Stability against breakup of charges (+2, −1, +1, −1) of masses (∞, 3, 2, 1) in a plane

Four point charges move in a continuous plane, with H = Σ pᵢ²/2mᵢ + Σᵢ<ⱼ qᵢqⱼ/rᵢⱼ and ħ = 1. Particles 1 to 4 have charges +2, −1, +1, −1 and masses ∞, 3, 2, 1. E is the bottom of the spectrum. Labels such as 12 name groups of particles. Is there a bound state, and by how much?

All bounds are rounded outwards (lower ones down, upper ones up). Percentages come from the printed numbers and, except the first trial function's, are rounded down.

By the HVZ theorem the continuum starts at the lowest breakup into two fragments. A trial energy proves binding only against lower bounds on those. A fragment with no attraction counts as 0, and a pair with attraction −g/r and ν = 1/mᵢ + 1/mⱼ has −2g²/ν. Triples are bounded below by a verified local energy (Barta) or by their pairs. Upper bounds come from Gaussians or from their own breakups. Rounded outwards:
12: g = 2, ν = 1/3, energy −24
14: g = 2, ν = 1, energy −8
23: g = 1, ν = 5/6, energy −2.4
34: g = 1, ν = 1.5, energy [−1.3334, −1.3333]
123: [−24.0474, −24.0000], not shown to be below its pair 12
124: [−26.5159, −26.4243], at least 10% below its pair 12
134: [−8.0138, −8.0000], not shown to be below its pair 14
234: [−2.4128, −2.4032], at least 0.13% below its pair 23

The breakups are:
fragments | their charges | energy
124 + 3 | 0, +1 | [−26.5159, −26.4243]
12 + 34 | +1, 0 | [−25.3334, −25.3333]
123 + 4 | +2, −1 | [−24.0474, −24.0000]
14 + 23 | +1, 0 | −10.4
134 + 2 | +2, −1 | [−8.0138, −8.0000]
234 + 1 | −1, +2 | [−2.4128, −2.4032]
13 + 24 | +3, −2 | 0
The lowest is 124 + 3.

A first trial function is exp(−Σ aᵢⱼrᵢⱼ²), with a₁₂ = 56, a₁₄ = 1.7, a₂₃ = 0.015, a₃₄ = 0.0047 and the rest zero. Its kinetic energy is Σaν ≈ (56 × 1/3 + 1.7 × 1 + 0.015 × 5/6 + 0.0047 × 1.5) ≈ 20.39. Each ⟨1/r⟩ is √(2π/Ω), where Ω is the pair's resistance in a network of conductances aᵢⱼ: Ω₁₂ = 0.01786, Ω₁₃ = 50.81, Ω₁₄ = 0.5870, Ω₂₃ = 50.80, Ω₂₄ = 0.6048, Ω₃₄ = 51.11. The potential energy is −2 × 18.76 + 2 × 0.3517 − 2 × 3.272 − 0.3517 + 3.223 − 0.3506 ≈ −40.84. The total, about −20.45, is 23% short of −26.5159.

Sums of such Gaussians, with every aᵢⱼ locally optimized as a random search adds terms, under a growing cap on their widths, give in ball arithmetic the upper bounds U. Margins are relative, and rounded down.
Gaussians | U | margin below −26.5159 | below −26.4243 (no proof) | seconds
1 | −20.46 | −22.9% | −22.6% | 0.09
3 | −25.30 | −4.59% | −4.26% | 0.3
8 | −26.23 | −1.08% | −0.736% | 0.9
20 | −26.4106 | −0.398% | −0.0519% | 1.6
60 | −26.4578 | −0.220% | 0.126% | 3.2
200 | −26.4672 | −0.184% | 0.162% | 13

The best U is 0.043 below the fragments' own upper bound, but two upper bounds prove nothing. Binding stays unproved until 124 + 3 can be shown to lie above −26.4672. A separate splitting of H into triples gives E ≥ −26.850, so the binding energy is at most 0.426.

In the last trial state (⟨1/r⟩ is rounded so as to raise the energy, and ⟨r⟩ is uncertified):
pairs | qᵢqⱼ | ⟨1/r⟩ | ⟨r⟩ | ⟨r⟩ of the pair alone
12 | −2 | 23.656 | 0.0852 | 0.0833
13 | +2 | 0.84990 | 1.92 | –
14 | −2 | 4.7082 | 0.456 | 0.250
23 | −1 | 0.86486 | 1.92 | 0.417
24 | +1 | 4.0777 | 0.472 | –
34 | −1 | 1.1173 | 1.90 | 0.750